Band bottom of a hexagonal array of antidots with space group P6̄m2

A particle in the infinite continuum has H = −∇²/(4π²) + V. The cell is spanned by two unit vectors 120° apart and a perpendicular one of length 1. With centres in fractional coordinates, V = 15 in balls of radius 0.17 centred at (0.2, 0.4, 0.2), (0.2, 0.4, 0.8), (0.2, 0.8, 0.2), (0.2, 0.8, 0.8), (0.6, 0.8, 0.2) and (0.6, 0.8, 0.8); and V = 0 elsewhere. Bound its least energy E₀.

Bounds are rounded outwards (lower ones down, upper ones up), and each term in a sum's upper bound is rounded up. Percentage widths come from the printed numbers.

The balls fill f = 6×(4π/3)×0.17³/(√3/2) ≈ 0.14258 of the cell. So ⟨V⟩ ≈ 2.1387, its variance is σ² ≈ 27.506, and 0 ≤ E₀ ≤ 2.14. Wave vectors are listed in the reciprocal basis, so exp(2πi G·r) is periodic for integers G = (h, j, l), and |G|² = (4/3)[h² + hj + j² + 0.75l²]. The ground state is periodic, and every wave but the constant has kinetic energy t = |G|² ≥ 1. Temple's bound fails, since 1 doesn't exceed ⟨V⟩. Capping all those t at 1 lowers H to 1 + V minus the projector on the constant. So E is a lower bound if 1 + V − E is positive, with harmonic mean at least 1. At E = 0.13 that mean is 1/(0.14258/15.87 + 0.85742/0.87) ≈ 1.006.

The Fourier coefficients are V(G) = V f F S, where F = 3(sin x − x cos x)/x³ at x = 2π|G| × radius, and S is the mean of exp(−2πi G·r) over the centres. Let w sum |V(G)|² over a set of equivalent G, so that by Parseval the w total σ². Off the constant, H ≥ t, so by the Schur complement any E below 1 with Σ w/(t − E) ≤ ⟨V⟩ − E is a lower bound. Try E = −2.18, with F and w calculated from unrounded values:

G | count | t | x | F | S | w | w/(t + 2.18) ≤
(0, 0, 1) | 2 | 1 | 1.07 | 0.890 | 0.309 | 0.693 | 0.218
(1, 0, 0) | 6 | 4/3 | 1.23 | 0.856 | −0.064 − 0.438i | 3.940 | 1.122
(1, 0, 1) | 12 | 7/3 | 1.63 | 0.758 | −0.020 − 0.135i | 0.590 | 0.131
(1, 1, 0) | 6 | 4 | 2.14 | 0.612 | −0.206 | 0.436 | 0.071
(0, 0, 2) | 2 | 4 | 2.14 | 0.612 | −0.809 | 2.243 | 0.363
(1, 1, 1) | 12 | 5 | 2.39 | 0.534 | −0.064 | 0.0635 | 0.009
(2, 0, 0) | 6 | 16/3 | 2.47 | 0.510 | −0.436 − 0.709i | 4.943 | 0.658
(1, 0, 2) | 12 | 16/3 | 2.47 | 0.510 | 0.052 + 0.354i | 1.830 | 0.244

The remaining 12.768, or 46% of σ², has t ≥ 19/3 and adds at most 1.500. The total, 4.316, is under ⟨V⟩ − E ≥ 4.318, so E₀ ≥ −2.18, which is worse than 0.13, and even than min V.

Now keep all waves below t = Λ, and write [g] for a function's matrix in them. Schur's bound subtracts ([V²] − [V]²)/(Λ − E) from [V]. Capping the kinetic energy at Λ replaces [V] by [1/(Λ + V − E)]⁻¹ − Λ + E, since a positive g is at least [1/g]⁻¹. Either way, E is a lower bound if t plus that matrix has no eigenvalue below E.

waves | Λ | Ritz (upper) | Schur | capped | width/(⟨V⟩ − E₀) | time
1 | 1 | 2.14 | −3.71 | 0.13 | 121% | 5 ms
21 | 4 | 0.70 | −2.25 | 0.34 | 22% | 8 ms
59 | 19/3 | 0.52 | −0.38 | 0.40 | 7.2% | 19 ms
145 | 12 | 0.499 | 0.357 | 0.436 | 3.8% | 0.1 s
405 | 25 | 0.491 | 0.445 | 0.460 | 1.9% | 1.0 s
1057 | 44 | 0.482 | 0.466 | 0.469 | 0.78% | 13 s

So 0.469 ≤ E₀ ≤ 0.482. The table's percentages take ⟨V⟩ − E₀ as 1.6567. From 145 waves on, the width falls about as Λ^−1.2. The Ritz state has kinetic energy 0.36, and 0.78% of its weight in the balls, which fill 14%.

Second-order perturbation theory has Σw/t ≈ 0.693 + 2.955 + 0.253 + 0.109 + 0.561 + 0.013 + 0.927 + 0.343, plus at most 2.016. Its energy, in [−5.74, −3.71], is provably too low.

At other strengths:

V scaled by | ⟨V⟩ | capped, one wave | E₀ from 405 waves
−1 | −2.14 | −14.16 | [−9.97, −9.64]
0.25 | 0.53 | 0.11 | [0.284, 0.292]
1 | 2.14 | 0.13 | [0.460, 0.491]
4 | 8.55 | 0.14 | [0.552, 0.636]